The order of the low levels of Li₂H₂⁶⁺ (line with spacings R, 3R/2 and R, R = 1.25 bohr)

Two electrons move in the continuum around fixed nuclei: Li(1), H(1), Li(2) and H(2) lie on a line in that order, with spacings R, 3R/2 and R, where R = 1.25. In atomic units Ĥ = h₁ + h₂ + 1/r₁₂, with h = −∇²/2 − 3/r_Li(1) − 1/r_H(1) − 3/r_Li(2) − 1/r_H(2). Energies omit the nuclear repulsion, 2·3/1.25 + 3/1.875 + 1/3.125 + 9/3.125 + 3/4.375 ≈ 10.286. The point group is C∞v, of whose rotations about the z axis only multiples of 45° are used to sort the states. Levels are numbered 1¹Σ⁺, 2¹Σ⁺, … in each sector. How much of their order can be proved?

Bounds are rounded outwards (lower ones down, upper ones up). Gaps come from the printed numbers.

The states of h below −2.03 are counted by the eigenvalues above 1 of its Birman–Schwinger kernel. Expanding that in 1540 Sturmians, with a bound on the rest, shows that eigenvalue number 16 is at most 0.962, so there are only 15: 7×σ + 3×π + δ. Gaussian orbitals |i⟩ approximate those, and 3×π + 5×σ more allow for correlation. Bounds on their residuals prove h ≥ Σ eᵢ|i⟩⟨i| − 2.03(1 − P), where P projects on all 26. These are the main ones used below, with their radius about the centre of charge, their mean inverse distance from each kind of centre (which shows where they sit) and their e:

orbital | √⟨r²⟩ | ⟨1/r_Li(1)⟩ | ⟨1/r_H(1)⟩ | ⟨1/r_Li(2)⟩ | ⟨1/r_H(2)⟩ | e
1σ | 1.38 | 0.32 | 0.54 | 2.99 | 0.81 | −6.799
2σ | 1.90 | 2.95 | 0.85 | 0.33 | 0.23 | −6.526
3σ | 1.24 | 0.80 | 1.42 | 0.64 | 0.39 | −4.115
4σ | 2.39 | 0.32 | 0.45 | 0.94 | 1.35 | −3.338

Without repulsion a configuration has its bare energy, the sum of its e. A state with an electron outside P is only known to lie above −6.799 − 2.03 = −8.829, a ceiling on every bound from these orbitals. Bazley's projection restores part of the repulsion: by Cauchy–Schwarz, 1/r₁₂ is at least the operator that is (Q r₁₂ Q)⁻¹ on a set Q of configurations and 0 elsewhere, so that replacement lowers every level. Here Q holds all 676 products, and the true Ĥ in the same space gives upper bounds (12 s). Each gap is relative to the level's distance below the one-electron ion at −6.797.

level | leading configuration (uncertified) | its bare energy | lower | upper | gap
1¹Σ⁺ | 1σ 2σ 99% | −6.799 − 6.526 = −13.325 | −12.999 | −12.991 | 0.13%
1³Σ⁺ | 1σ 2σ over 99% | −6.799 − 6.526 = −13.325 | −12.998 | −12.991 | 0.11%
2¹Σ⁺ | (1σ)² 96% | −6.799 − 6.799 = −13.598 | −12.044 | −11.864 | 3.6%
3¹Σ⁺ | (2σ)² 95% | −6.526 − 6.526 = −13.052 | −11.524 | −11.358 | 3.6%
2³Σ⁺ | 1σ 3σ 98% | −6.799 − 4.115 = −10.914 | −10.370 | −10.356 | 0.39%
4¹Σ⁺ | 1σ 3σ 95% | −6.799 − 4.115 = −10.914 | −10.334 | −10.305 | 0.83%
3³Σ⁺ | 2σ 3σ 94% | −6.526 − 4.115 = −10.641 | −10.044 | −10.025 | 0.59%
5¹Σ⁺ | 2σ 3σ 82% | −6.526 − 4.115 = −10.641 | −9.961 | −9.911 | 1.6%
4³Σ⁺ | 2σ 4σ 93% | −6.526 − 3.338 = −9.864 | −9.568 | −9.556 | 0.43%

The same calculation puts every other level at −9.545 or above, so exactly 5·1 + 4·3 = 17 states lie lower, counting each level's spin and spatial degeneracy. The proved order is {1¹Σ⁺, 1³Σ⁺} < 2¹Σ⁺ < 3¹Σ⁺ < 2³Σ⁺ < 4¹Σ⁺ < 3³Σ⁺ < 5¹Σ⁺ < 4³Σ⁺, with overlapping enclosures in braces. Repulsion puts 1³Σ⁺ below 2¹Σ⁺, although 1σ 2σ starts 0.273 above (1σ)².

Separate Temple–Lehmann bounds with correlated Gaussians narrow 1¹Σ⁺ to [−12.9923873, −12.9923258], 1³Σ⁺ to [−12.9920211, −12.9920044], 2¹Σ⁺ to [−11.87941, −11.87923] and 3¹Σ⁺ to [−11.37227, −11.37199]. That sharpens the order to 1¹Σ⁺ < 1³Σ⁺ < 2¹Σ⁺ < 3¹Σ⁺ < 2³Σ⁺ < 4¹Σ⁺ < 3³Σ⁺ < 5¹Σ⁺ < 4³Σ⁺.

Where one configuration makes up at least half of both a triplet and a singlet of the same symmetry, the best of these enclosures test Hund's rule. The means are those of the pure configuration in each spin:

configuration | levels | ⟨r₁₂⟩ | ⟨1/r₁₂⟩ | singlet − triplet | lower level
1σ 2σ | 1³Σ⁺, 1¹Σ⁺ | 3.13, 3.12 | 0.329, 0.336 | [−0.0003829, −0.0003047] | singlet
1σ 3σ | 2³Σ⁺, 4¹Σ⁺ | 2.00, 1.94 | 0.578, 0.646 | [0.022, 0.065] | triplet
2σ 3σ | 3³Σ⁺, 5¹Σ⁺ | 1.82, 1.71 | 0.653, 0.814 | [0.064, 0.133] | triplet